Proving Temple's hypothesis for ¹A₁, ³A₁ and ³T₂ in BeH₄⁶⁺ (centred tetrahedron, R = 2.5 bohr)

Two electrons move in the continuum around fixed nuclei: H(1), H(2), H(3) and H(4) form a regular tetrahedron, at a distance R from Be at its centre, where R = 2.5. In atomic units Ĥ = h₁ + h₂ + 1/r₁₂, with h = −∇²/2 − 4/r_Be − 1/r_H(1) − 1/r_H(2) − 1/r_H(3) − 1/r_H(4). Energies omit the nuclear repulsion, 4·4/2.5 + 6·1/4.082 ≈ 7.870. The point group is Td, with Be at (0, 0, 0) and H(1) at (1.44, 1.44, 1.44) and the others placed by symmetry. In each of the sectors ¹A₁ (totally symmetric), ³A₁ and ³T₂ (transforming like z), the levels are E₀ ≤ E₁ ≤ …, with each multiplet counted once. How much repulsion must a bound on E₁ keep for Temple's inequality to bound E₀?

Bounds are rounded outwards (lower ones and ρ down, upper ones up). Gaps and widths come from the printed numbers, and the gaps are rounded up.

For a normalized ψ of K symmetrized correlated Gaussians, λ = ⟨Ĥ⟩ is an upper bound and r = (Ĥ − λ)ψ is the residual. If λ < ρ ≤ E₁, then (Ĥ − E₀)(Ĥ − ρ) ≥ 0, which gives Temple's E₀ ≥ λ − ‖r‖²/(ρ − λ). Even with half its kinetic energy, h is certified to stay above −21. So with T the electrons' kinetic energy and any s > 0, Ĥ + c ≥ (T + s)/2 for c = 42 + s/2. Dividing the product by Ĥ + c discounts the residual's short wavelengths, and gives the weighted bound E₀ ≥ λ − μ(ρ + c)/(ρ − λ) for a certified μ ≥ 2⟨r|(T + s)⁻¹|r⟩. Both norms are rounded up far enough to cover the rounding of λ.

The states of h below −2.09 are counted by the eigenvalues above 1 of its Birman–Schwinger kernel. Expanding that in 1425 Sturmians, with a bound on the rest, shows that eigenvalue number 15 is at most 0.949, so there are only 14: 3×a₁ + 3×t₂ + e. Gaussian orbitals |i⟩ approximate those, and 2×a₁ + 3×t₂ + e more, marked °, allow for correlation. Bounds on their residuals prove h ≥ Σ eᵢ|i⟩⟨i| − 2.09(1 − P), where P projects on all 27. These are the main ones used below, with their radius about the centre of charge, their mean inverse distance from each kind of centre (which shows where they sit) and their e:

orbital | √⟨r²⟩ | ⟨1/r_Be⟩ | ⟨1/r_H(1)⟩ | e
1a₁ | 0.433 | 4.00 | 0.40 | −9.601
2a₁ | 1.63 | 0.99 | 0.41 | −3.614
1t₂ | 1.39 | 0.99 | 0.41 | −3.610
2t₂ | 2.41 | 0.54 | 0.49 | −2.632
3a₁ | 2.7 | 0.61 | 0.48 | −2.399
3t₂ | 2.5 | 0.56 | 0.35 | −2.210
4a₁° | 2.3 | 0.54 | 0.62 | −1.753
4t₂° | 1.8 | 0.90 | 0.52 | −1.289
5t₂° | 2.2 | 0.76 | 0.53 | −0.925
6t₂° | 1.5 | 1.94 | 0.45 | −0.234
5a₁° | 1.4 | 4.14 | 0.41 | 0.039

Without repulsion a configuration has its bare energy, the sum of its e. A state with an electron outside P is only known to lie above −9.601 − 2.09 = −11.691, a ceiling on every bound from these orbitals. Bazley's projection restores part of the repulsion: by Cauchy–Schwarz, 1/r₁₂ is at least the operator that is (Q r₁₂ Q)⁻¹ on a set Q of configurations and 0 elsewhere, so that replacement lowers every level. A bound is set either by an eigenvalue of the matrix inside Q or by something left outside. Q starts from the lowest two configurations. Each later step adds the lowest one outside if that holds the bound down, and otherwise the one that gains most at that step. The first few give a certificate: with their bare energies D on a diagonal and a rounded matrix M ≥ Q r₁₂ Q, completing squares in D + M⁻¹ − x leaves as many negative ones as there are eigenvalues below x. That is done with the exact M⁻¹ and shown rounded, without terms under 0.0005, and rounding M and x can leave it a little below the table's row for the same configurations. The conclusions use each table's last row, and not these short certificates. Each table also shows how far below λ the two bounds on E₀ fall with that ρ, rounded up.

¹A₁ has 5·6/2 (a₁⊗a₁) + 6·7/2 (t₂⊗t₂) + 2·3/2 (e⊗e) = 39 configurations. With K = 64 (47 s), λ = −16.8556027, ‖r‖² = 1.30, s = 10, c = 47 and μ = 2.62×10⁻⁶.

added to Q | its bare energy | ρ set by | ρ | ρ − λ | Temple gap | weighted gap
nothing |  | 1a₁ 2a₁ | −13.215 | 3.6406027 | 0.358 | 0.0000244
(1a₁)² | −9.601 − 9.601 = −19.202 | 1a₁ 2a₁ | −13.215 | 3.6406027 | 0.358 | 0.0000244
1a₁ 2a₁ | −9.601 − 3.614 = −13.215 | Q's matrix | −12.543 | 4.3126027 | 0.302 | 0.0000210
1a₁ 3a₁ | −9.601 − 2.399 = −12.000 | Q's matrix | −12.516 | 4.3396027 | 0.300 | 0.0000209
1a₁ 5a₁° | −9.601 + 0.039 = −9.562 | Q's matrix | −12.480 | 4.3756027 | 0.298 | 0.0000207
1a₁ 4a₁° | −9.601 − 1.753 = −11.354 | Q's matrix | −12.463 | 4.3926027 | 0.296 | 0.0000206
(1t₂)² | −3.610 − 3.610 = −7.220 | Q's matrix | −12.453 | 4.4026027 | 0.296 | 0.0000206
all 39 |  | Q's matrix | −12.437 | 4.4186027 | 0.295 | 0.0000205

Dropping the repulsion already gives ρ > λ. For the first three, with x = −12.517:

rows of M | rows of M⁻¹, to four decimals | diagonal of D + M⁻¹ − x
0.548  −0.158  −0.084 | 1.9064  0.2267  0.1059 | −4.7786
−0.158  1.552  −0.478 | 0.2267  0.7110  0.1415 | 0.0130
−0.084  −0.478  2.536 | 0.1059  0.1415  0.4245 | 0.9415

The quadratic form is about −4.779(v₁ − 0.047v₂ − 0.022v₃)² + 0.944(v₃ + 0.155v₂)² + 0.0010v₂². Outside Q nothing is below the ceiling at −11.691, so E₁ ≥ −12.517, against the table's −12.516.

³A₁ has 5·4/2 (a₁⊗a₁) + 6·5/2 (t₂⊗t₂) + 2·1/2 (e⊗e) = 26 configurations. With K = 64 (39 s), λ = −12.513751, ‖r‖² = 1.84, s = 10, c = 47 and μ = 2.09×10⁻⁵.

added to Q | its bare energy | ρ set by | ρ | ρ − λ | Temple gap | weighted gap
nothing |  | 1a₁ 3a₁ | −12.000 | 0.513751 | 3.59 | 0.001424
1a₁ 2a₁ | −9.601 − 3.614 = −13.215 | 1a₁ 3a₁ | −12.000 | 0.513751 | 3.59 | 0.001424
1a₁ 3a₁ | −9.601 − 2.399 = −12.000 | ceiling | −11.691 | 0.822751 | 2.24 | 0.000897

Dropping the repulsion already gives ρ > λ. For the first two, with x = −11.57:

rows of M | rows of M⁻¹, to four decimals | diagonal of D + M⁻¹ − x
1.573  −0.465 | 0.6720  0.1228 | −0.9730
−0.465  2.544 | 0.1228  0.4155 | −0.0145

The quadratic form is about −0.973(v₁ − 0.126v₂)² + 0.0010v₂². Outside Q nothing is below the ceiling at −11.691, so E₁ ≥ −11.691.

³T₂ has 5·6 (a₁⊗t₂) + 6·5/2 (t₂⊗t₂) + 6·2 (t₂⊗e) = 57 configurations. With K = 128 (59 s), λ = −12.395600, ‖r‖² = 0.977, s = 10, c = 47 and μ = 7.46×10⁻⁶.

added to Q | its bare energy | ρ set by | ρ | ρ − λ | Temple gap | weighted gap
nothing |  | 1a₁ 2t₂ | −12.233 | 0.162600 | 6.01 | 0.001596
1a₁ 1t₂ | −9.601 − 3.610 = −13.211 | 1a₁ 2t₂ | −12.233 | 0.162600 | 6.01 | 0.001596
1a₁ 2t₂ | −9.601 − 2.632 = −12.233 | 1a₁ 3t₂ | −11.811 | 0.584600 | 1.68 | 0.000450
1a₁ 3t₂ | −9.601 − 2.210 = −11.811 | Q's matrix | −11.770 | 0.625600 | 1.57 | 0.000421
1a₁ 4t₂° | −9.601 − 1.289 = −10.890 | Q's matrix | −11.750 | 0.645600 | 1.52 | 0.000408
1a₁ 6t₂° | −9.601 − 0.234 = −9.835 | Q's matrix | −11.739 | 0.656600 | 1.49 | 0.000401
1a₁ 5t₂° | −9.601 − 0.925 = −10.526 | Q's matrix | −11.736 | 0.659600 | 1.49 | 0.000399
all 57 |  | Q's matrix | −11.726 | 0.669600 | 1.46 | 0.000393

Dropping the repulsion already gives ρ > λ. For the first three, with x = −11.771:

rows of M | rows of M⁻¹, to four decimals | diagonal of D + M⁻¹ − x
1.360  −0.320  −0.347 | 0.7876  0.1039  0.1092 | −0.6524
−0.320  2.313  0.107 | 0.1039  0.4469  −0.0049 | −0.0151
−0.347  0.107  2.400 | 0.1092  −0.0049  0.4327 | 0.3927

The quadratic form is about −0.652(v₁ − 0.159v₂ − 0.167v₃)² + 0.411(v₃ + 0.030v₂)² + 0.0011v₂². Outside Q nothing is below the ceiling at −11.691, so E₁ ≥ −11.771, against the table's −11.770.

Below, E₀ is enclosed by λ and the smallest gap. Separate Ritz calculations bound E₁ from above. The width of E₀'s enclosure is given relative to the ionization energy (the ion's ground energy, from a separate trial function, less this level's upper bound: −9.600 + 16.855 = 7.255 for ¹A₁, −9.600 + 12.513 = 2.913 for ³A₁, −9.600 + 12.395 = 2.795 for ³T₂).

sector | leading configurations of E₀ → E₁ (uncertified) | E₀ | width | E₁ | E₁ − E₀
¹A₁ | (1a₁)² (98%) → 1a₁ 2a₁ (90%) | [−16.8556232, −16.8556027] | 0.00028% | [−12.437, −12.393] | [4.418, 4.463]
³A₁ | 1a₁ 2a₁ (96%) → not identified | [−12.514648, −12.513751] | 0.031% | [−11.691, −11.487] | [0.822, 1.028]
³T₂ | 1a₁ 1t₂ (93%) → 1a₁ 2t₂ (94%) | [−12.395993, −12.395600] | 0.014% | [−11.726, −11.700] | [0.669, 0.696]

The second Ritz value of ψ's Gaussians, −12.252 in ¹A₁, −11.449 in ³A₁ and −11.690 in ³T₂, is above E₁ and would be a false ρ. The lowest triplet is ³A₁, as the same methods give ³T₂ ≥ −12.395993 and at least −11.691 in every other sector.